Finite-size gap criteria for a qutrit chain with a matrix-product ground state

On an infinite chain with the states |0⟩, |1⟩, |2⟩, Ω has amplitudes ⋯A(s₁)A(s₂)⋯, where
A(0) = [[1,1], [−2,−1]]
A(1) = [[2,1], [1,−1]]
A(2) = [[1,1], [1,1]]
In H = Σhᵢ, each h projects 2 adjacent sites on the kernel of their density matrix in Ω. Bound the bulk gap Δ.

All bounds are rounded outwards (lower ones down, upper ones up). The percentage width comes from the printed bounds, as does the percentage after “at least”, which is rounded down.

The entries of A(s₁)A(s₂) give the 2-site states that occur in Ω:
(1,1): −|00⟩ + 3|01⟩ + 2|02⟩ + 5|11⟩ + 3|12⟩ − |20⟩ + 3|21⟩ + 2|22⟩
(1,2): 2|02⟩ + |10⟩ + |11⟩ + 3|12⟩ + 2|22⟩
(2,1): −5|01⟩ − 3|02⟩ + 3|10⟩ + |11⟩ − |20⟩ + 3|21⟩ + 2|22⟩
(2,2): −|00⟩ − |01⟩ − 3|02⟩ + 2|10⟩ + 2|11⟩ + 2|22⟩
They span 4 of 9 dimensions. Products of length 2 span all 2×2 matrices and 3 sites have exactly 4 zero-energy states. So on any longer stretch those differ only by their end indices, and Ω is the infinite chain's only one. The range of h is the orthogonal complement, spanned by these vectors:
|00⟩ − |02⟩ − |10⟩ + |12⟩
|00⟩ + |01⟩ − |11⟩ − |12⟩ + |20⟩ + |21⟩ + 2|22⟩
3|20⟩ + |21⟩
3|00⟩ + |01⟩ + 3|10⟩ + |11⟩ + |20⟩ − 2|22⟩
4|00⟩ − 2|01⟩ + 2|02⟩ − |10⟩ + 4|11⟩ − 3|12⟩ + |20⟩ − 2|21⟩ + |22⟩

H² is H plus anticommutators, and only those of overlapping terms can be negative. Projectors obey {h₁,h₂} ≥ −c(h₁ + h₂), where c² is the largest eigenvalue x < 1 of h₁h₂. Its distinct blocks with such an x above 0:
On the 27 states connected to |000⟩ h₁ and h₂ have ranks 15 and 15; x = 0.343
So c ≤ 0.586: H² ≥ (1 − 2c)H has coefficient −0.172 and fails.

Finite-size criteria. Let εₘ be the least nonzero level of m consecutive terms. Here ε₅ ≥ 0.3015, so for weights wⱼ the translates of (Σwⱼhⱼ)² sum to at least ε₅(Σwⱼ)²H/5, by Cauchy–Schwarz. That sum counts the products of terms n apart with weight qₙ = Σwⱼwⱼ₊ₙ. Compared with q₁H², it lacks only products of commuting terms, which are ≥ 0, and h² = h bounds its excess.
Knabe's flat weights: w = (1, 1, 1, 1, 1), q = (5, 4, 3, 2, 1), so 4H² + H ≥ (5²/5)·0.3015H, and Δ ≥ 0.126.
Gosset and Mozgunov's j(m + 1 − j): w = (5, 8, 9, 8, 5), q = (259, 224, 154, 80, 25), so 224H² + 35H ≥ (35²/5)·0.3015H, and Δ ≥ 0.173.

The transfer map E(X) = ΣA(s)XA(s)ᵀ is [[6,4,4,3], [1,−2,0,−1], [1,0,−2,−1], [6,2,2,3]] on X₁₁,X₁₂,X₂₁,X₂₂. From (x + 2)(x − 9)(x² + 2x − 4) = 0 its top eigenvalue is λ = 9, with left eigenvector L = [[14,6], [6,5]] and right R = diag(1, 1). The next in modulus is −3.236, so the correlation length is 0.978.

One site has density matrix [[17,7,7], [7,92,60], [7,60,62]]/171. A single mode Σₓe^(ikx)(Oₓ − ⟨O⟩)Ω is orthogonal to Ω, so Δ is at most its energy f/S, where f and S are the Fourier sums over all x of ⟨O₀†HOₓ⟩ and of the connected Cₓ = ⟨O₀†Oₓ⟩. Cₓ and S come from unrounded values:
O | ⟨O⟩ | C₀, C₁, C₂ | f | k | S | Δ ≤
|0⟩⟨0| | 17/171 | 0.0895, 8/3249, 8/3249 | 0.1105 + 0.008007 cos k | π | 0.09103 | 1.13
|0⟩⟨1| | 7/171 | 0.536, −0.0257, 0.0118 | 0.598 + 0.176 cos k | π | 0.627 | 0.674
|0⟩⟨2| | 7/171 | 0.361, −0.00622, −0.00182 | 0.3945 + 0.09225 cos k | π | 0.3723 | 0.812
|1⟩⟨0| | 7/171 | 0.0977, −0.0257, 0.0118 | 0.1107 − 0.006073 cos k | π | 0.1882 | 0.621
|1⟩⟨1| | 92/171 | 0.249, 0.0179, 0.00323 | 0.271 + 0.109 cos k | π | 0.219 | 0.740
|1⟩⟨2| | 20/57 | 778/3249, −20/3249, 0.0120 | 0.2051 + 0.02013 cos k | π | 0.2785 | 0.665
|2⟩⟨0| | 7/171 | 0.0977, −0.00622, −0.00182 | 0.132 − 0.00587 cos k | π | 0.109 | 1.27
|2⟩⟨1| | 20/57 | 0.415, −20/3249, 0.0120 | 0.4701 + 0.08908 cos k | π | 0.4540 | 0.840
|2⟩⟨2| | 62/171 | 0.231, 0.0297, −0.0151 | 0.2393 + 0.1493 cos k | π | 0.1263 | 0.713
Optimizing a plane wave of one tensor B that replaces the A's on 1, 2, 3, 4, 5 sites (8, 24, 72, 216, 648 parameters, 3 s) gives Δ ≤ 0.275, 0.25363, 0.25335, 0.25334, 0.25334 at k = π.

The lower bounds from each length follow. A semidefinite program also finds a γ for which H² − γH splits into positive m-term pieces and positive distant products, so Δ ≥ γ.
m | largest matrix | εₘ ≥ | Knabe | Gosset–Mozgunov | unknowns in the program | γ | seconds
2 | 27 | 0.4140 | none | none | 15 | fails (≈ −0.063) | 0.02
3 | 81 | 0.3504 | 0.0256 | 0.07 | 276 | 0.233 | 0.2
4 | 243 | 0.3196 | 0.0928 | 0.142 | 3003 | 0.25307 | 10
5 | 729 | 0.3015 | 0.126 | 0.173 | – | not run | 0.5

So 0.25307 ≤ Δ ≤ 0.25334, a width of 0.11% of the upper bound. The level ε₅ exceeds Δ by at least 19%.

Multiplying A(0) by t and rebuilding h gives these brackets, from γ on 3 terms and B on 4 sites:
t | correlation length | Δ
1/3 | 0.953 | 0.139 to 0.155
1/2 | 0.900 | 0.251 to 0.267
1 | 0.978 | 0.233 to 0.254
2 | 1.69 | 0.0365 to 0.0785
3 | 2.79 | 0 to 0.0207